Error bounds on the dipole moment μ_z of NHCHCHCHCHCHCHO

C₆H₇NO is the planar all-trans zigzag NH–CH–CH–CH–CH–CH–CH–O, numbered 1 to 8 in that order. Its chain bonds lie in the yz plane at ±30° to +y, with the even atoms towards +z, and all its angles are 120°, with the zigzag continued by the H on N1. It has N1–C2 = 1.28, C2–C3 = 1.46, C3–C4 = 1.36, C4–C5 = 1.45, C5–C6 = 1.36, C6–C7 = 1.47, C7–O8 = 1.22, N–H = 1.01 and C–H = 1.09 Å. Ĥ is the Coulomb Hamiltonian of 8 π electrons (50 more are frozen) in 8 orbitals: π₁² π₂² π₃² π₄² of Hartree–Fock (RHF) in cc-pVDZ, and the 4 virtual π combinations closest to the STO-3G space. Its rounded integrals define a finite-basis problem, not the continuum one. Energies are in mEh, with totals counted from E(RHF) = −360.562 Eh. The Fock levels are π₁ −537 (43% on O8), π₂ −497 (28% on C2), π₃ −435 (25% on C5), π₄ −329, π₅ 116 (19% on C3), π₆ 229 (22% on C7), π₇ 332 (22% each on C2 and C7) and π₈ 395 (21% each on C4 and C5). Percentages are uncertified weights of orbitals on atoms and, below, of vectors in excitations i → a of the RHF determinant (only the largest are listed).

ψ is the lowest of 1764 ¹A′ states (in Cs), and A is the dipole moment μ_z, Σqz over all charges q, about the centre of nuclear charge (in D). Operators are projected on these states. Atomic orbitals are the valence STO-3G functions, projected on the active orbitals and Löwdin-orthogonalized. Enclose ⟨A⟩ in ψ from the means E, a and standard deviations σ, Δ of Ĥ, A in trial states φ: configuration interaction truncated by excitation rank. A sharp floor under the second level may be used. Bounds are rounded outwards. Widths are taken from the printed bounds; other table entries, intermediate steps and diagnostics use unrounded values.

As an exception, ratios quoted in the text come from the printed numbers. Bounds on sin θ and the margin after ± are rounded up, and the worst-case cos θ down.

The one-electron matrix of A has the rounded eigenvalues −2.01, −1.74, −1.5, −0.86, 1.02, 1.54, 1.78, 2.05, and the frozen electrons add 0.92. Filling the unrounded ones from either end with 4 pairs gives A₋ = −11.3 ≤ A ≤ A₊ = 13.8. Shell by shell, RHF gives 0.9225 (frozen electrons) + 2×0.1123 (π₁) − 2×0.1828 (π₂) − 2×0.0785 (π₃) − 2×0.0782 (π₄) ≈ 0.468. The determinant's Δ² = 2×1.28² (π₃ → π₆) + 2×1.25² (π₄ → π₅) + 2×1.19² (π₂ → π₈) + 2×1.16² (π₁ → π₈) + 2×1.14² (π₂ → π₇) + 2×0.827² (π₁ → π₇) + … ≈ 4.36², and its σ² = 287² is 5.6% π₃ π₄ → π₅ π₆. The second ¹A′ level (24% π₄² → π₅²), rounded down, is β = 172. A verified Cholesky factorization of Ĥ − β plus a rank-one term proves that only ψ lies below it (this step needs the whole matrix, and is not timed below).

Write ψ = φ cos θ + χ sin θ, with χ ⊥ φ. Any admixture of levels above β adds to the spread of φ's energy, so (Temple, Eckart) tan θ ≤ σ/(β − E), which for CISD is 116.1/(172 + 98.8): at worst, sin θ = 0.394 and cos θ = 0.9191. If B ⪰ 0 has mean b in φ, Cauchy–Schwarz gives ⟨B⟩ ≥ ⟨ψ|B|φ⟩²/b ≥ (b cos θ − Δ sin θ)²/b for a positive bracket (Weinhold). Here a = 0.60 and Δ = 3.775. For B = A + 11.3 the bracket is 11.90×0.9191 − 3.775×0.394 = 9.45, so ⟨A⟩ ≥ −11.3 + 9.45²/11.90 ≈ −3.8. For B = 13.8 − A the bracket is 13.20×0.9191 − 3.775×0.394 = 10.64, so ⟨A⟩ ≤ 13.8 − 10.64²/13.20 ≈ 5.3. Without Δ, the bound a ± (A₊ − A₋) sin θ = 0.60 ± 9.89 is 2.2 times as wide.

The same steps for each trial state, with the milliseconds taken to find it, give:
φ | dimension | ms | E | σ | a | Δ | sin θ ≤ | lower | upper
RHF | 1 | <0.1 | 0.0 | 287 | 0.47 | 4.36 | 0.858 | −10.9 | 13.1
CISD | 153 | 2 | −98.8 | 116 | 0.60 | 3.78 | 0.394 | −3.8 | 5.3
CISDT | 569 | 35 | −99.5 | 115 | 0.62 | 3.77 | 0.390 | −3.8 | 5.2
CISDTQ | 1195 | 240 | −108.3 | 28.1 | 0.64 | 3.65 | 0.0997 | −0.2 | 1.5
CISDTQ5 | 1611 | 690 | −108.4 | 26.1 | 0.64 | 3.65 | 0.0926 | −0.2 | 1.5
CISDTQ56 | 1747 | 860 | −108.7 | 3.45 | 0.64 | 3.65 | 0.0124 | 0.55 | 0.74

The RHF value, 0.468, is first excluded by CISDTQ56, and that proves that correlation in this space raises ⟨A⟩ by 0.08 to 0.28 D. ⟨A⟩ is positive, as CISDTQ56 is the first to prove. The width at CISDTQ56 is 107% of 0.177, the distance from RHF's 0.468 to the uncertified true 0.645.

Diagonalization (uncertified) gives E₀ = −108.69 and ⟨A⟩ = 0.645, and locates the slack. For some of the trial states, the table compares the bound on sin θ that an exact E₀ would allow with the true value, and then shows what the error χ is made of and how much it changes ⟨A⟩:
φ | E − E₀ | Eckart's √((E − E₀)/(β − E₀)) | true sin θ | χ | cosine of χ and (A − a)φ | linear term, sin 2θ ⟨χ, Aφ⟩ | ⟨A⟩ − a
CISD | 9.9 | 0.19 | 0.094 | 73% quadruples | 0.057 | 0.040 | 0.043
CISDT | 9.2 | 0.19 | 0.088 | 84% quadruples | 0.028 | 0.019 | 0.023
CISDTQ | 0.36 | 0.036 | 0.013 | 68% 6-fold excitations | 0.024 | 0.0024 | 0.0025
CISDTQ5 | 0.29 | 0.033 | 0.012 | 93% 6-fold excitations | 0.011 | 0.00090 | 0.0010
CISDTQ56 | 0.0038 | 0.0037 | 0.0011 | 61% 8-fold excitations | 0.0039 | 3.2×10⁻⁵ | 3.3×10⁻⁵

At CISDT, the bound on sin θ is 4.4 times the truth: it allows for an error only 281 above E₀, while the root-mean-square excitation is 1310. For CISDT, (A − a)φ is 88% singles and χ mainly quadruples, and taking the two as parallel overstates the linear term 36-fold.

With CISDTQ56's sin θ ≤ 0.0124, other observables are bounded too:
observable | range | RHF | a | Δ | lower | upper
C4–C5 spin correlation, the scalar product of the π spins on the two atoms | [−0.75, 0.25] | −0.045 | −0.074 | 0.340 | −0.083 | −0.066
C5–C6 π bond order, ½(u†v + v†u) summed over spin, for their atomic p_x orbitals u and v | [−1, 1] | 0.89 | 0.834 | 0.405 | 0.823 | 0.844

Varying C4–C5, with new orbitals, CISDTQ56 gives:
C4–C5 | β − E | σ | sin θ ≤ | range | a | Δ | lower | upper
1.30 Å | 261 | 3.18 | 0.0122 | [−11.4, 13.8] | 0.64 | 3.66 | 0.55 | 0.74
1.45 Å | 281 | 3.45 | 0.0124 | [−11.3, 13.8] | 0.64 | 3.65 | 0.55 | 0.74
1.60 Å | 301 | 3.62 | 0.0121 | [−11.3, 13.7] | 0.65 | 3.63 | 0.56 | 0.74
1.70 Å | 313 | 3.69 | 0.0118 | [−11.3, 13.7] | 0.66 | 3.62 | 0.56 | 0.75